Relaxation rate of a birth–death process with stimulated and spontaneous emission

A count n = 0, 1, 2, … rises by one at rate b(n) = 6n/(n + 5) + 3(n + 1) (saturating self-activation + stimulated and spontaneous emission) and falls by one at rate d(n) = n(n + 2) + 2 min(n, 2) (recombination with an excess partner + service). Bound the generator's gap Δ, with no cut-off on n.

Bounds are rounded outwards (lower ones down, upper ones up), and the constant B in Hardy's inequality is rounded up. Percentages come from the printed bounds.

For any observable f, the differences f(n+1) − f(n) decay under a tridiagonal matrix whose row n is −d(n), a(n) = b(n) + d(n+1), −b(n+1). Constants drop out, so its lowest level is Δ. A positive trial vector with successive ratios v(n) gives Chen's Barta-type bound Δ ≥ inf κ(n), κ = a(n) − d(n)/v(n−1) − b(n+1)v(n).
With v = 1, κ = (2n³ + 22n² + 60n − 30)/[(n + 5)(n + 6)] for n ≥ 2, and runs 1, 23/7, 97/28, 67/12, 23/3, 107/11, …. Its least value is at n = 0, so Δ ≥ 1.

From π(n+1)/π(n) = b(n)/d(n+1), the equilibrium π runs 0.43, 0.26, 0.15, 0.085, 0.043, 0.020, 0.0079, 0.0029, …, with median 1. Hardy's inequality gives Δ ≥ 1/(4B), where B is the largest product of a tail's probability and the resistance Σ1/(πb) between it and the median. From the unrounded π, the largest on each side are 1/b(0) = 1/3 for n = 0 and 0.160 × 1.17 for n ≥ 3. So Δ ≥ 1/(4 × 0.334) ≥ 0.748.

To force κ ≥ x, take p(n) = b(n+1)v(n) from the pivots p(n) = a(n) − x − b(n)d(n)/p(n−1):
n | b | d | a | p at x = 3.34, rounded down | at 3.35, up
0 | 3 | 0 | 8 | 4.66 | 4.65
1 | 7 | 5 | 19 | 8.149 | 8.124
2 | 75/7 | 12 | 208/7 | 10.59 | 10.54
3 | 14.25 | 19 | 42.25 | 13.34 | 13.22
4 | 53/3 | 28 | 170/3 | 16.24 | 15.9
5 | 21 | 39 | 73 | 19.22 | 18.15
6 | 267/11 | 52 | 1004/11 | 22.26 | 18.39
7 | 27.5 | 67 | 111.5 | 25.38 | 7.96
8 | 399/13 | 84 | 1738/13 | 28.77 | −193.5
9 | 237/7 | 103 | 1105/7 | 33.3 | –
10 | 37 | 124 | 184 | 42.88 | –
11 | 40.125 | 147 | 212.125 | – | –
As p(10) ≥ b(11), continue with v = 1. Then κ(11 + j) − 3.34 ≥ (100j³ + 4233j² + 57989j + 252276)/[50(j + 16)(j + 17)] ≥ 0, so Δ ≥ 3.34. The pivot −193.5 shows that a finite block has a level at or below 3.35, so Δ ≤ 3.35.

The same two tests, with x optimized:
pivots kept | tail v | Δ ≥ | Δ ≤ | width over the best upper bound | seconds
2 | 1 | 2.22 | 5.43 | 96% | 0.1
4 | 1 | 2.97 | 3.82 | 25% | 0.1
6 | 1 | 3.297 | 3.425 | 3.8% | 0.1
7 | 1 | 3.328 | 3.372 | 1.3% | 0.1
9 | 1 | 3.34071 | 3.3444 | 0.11% | 0.1
11 | 1 | 3.34150 | 3.34173 | 0.0069% | 0.1
13 | 1 | 3.34154 | 3.34156 | <0.001% | 0.1

So 3.34154 ≤ Δ ≤ 3.34156, a width of under 0.001% of the upper bound. Hardy reaches 22% of that bound, and v = 1 reaches 30%. The test function n has ⟨b⟩/Var n ≈ 7.42/1.97, about 1.13 times that bound (uncertified).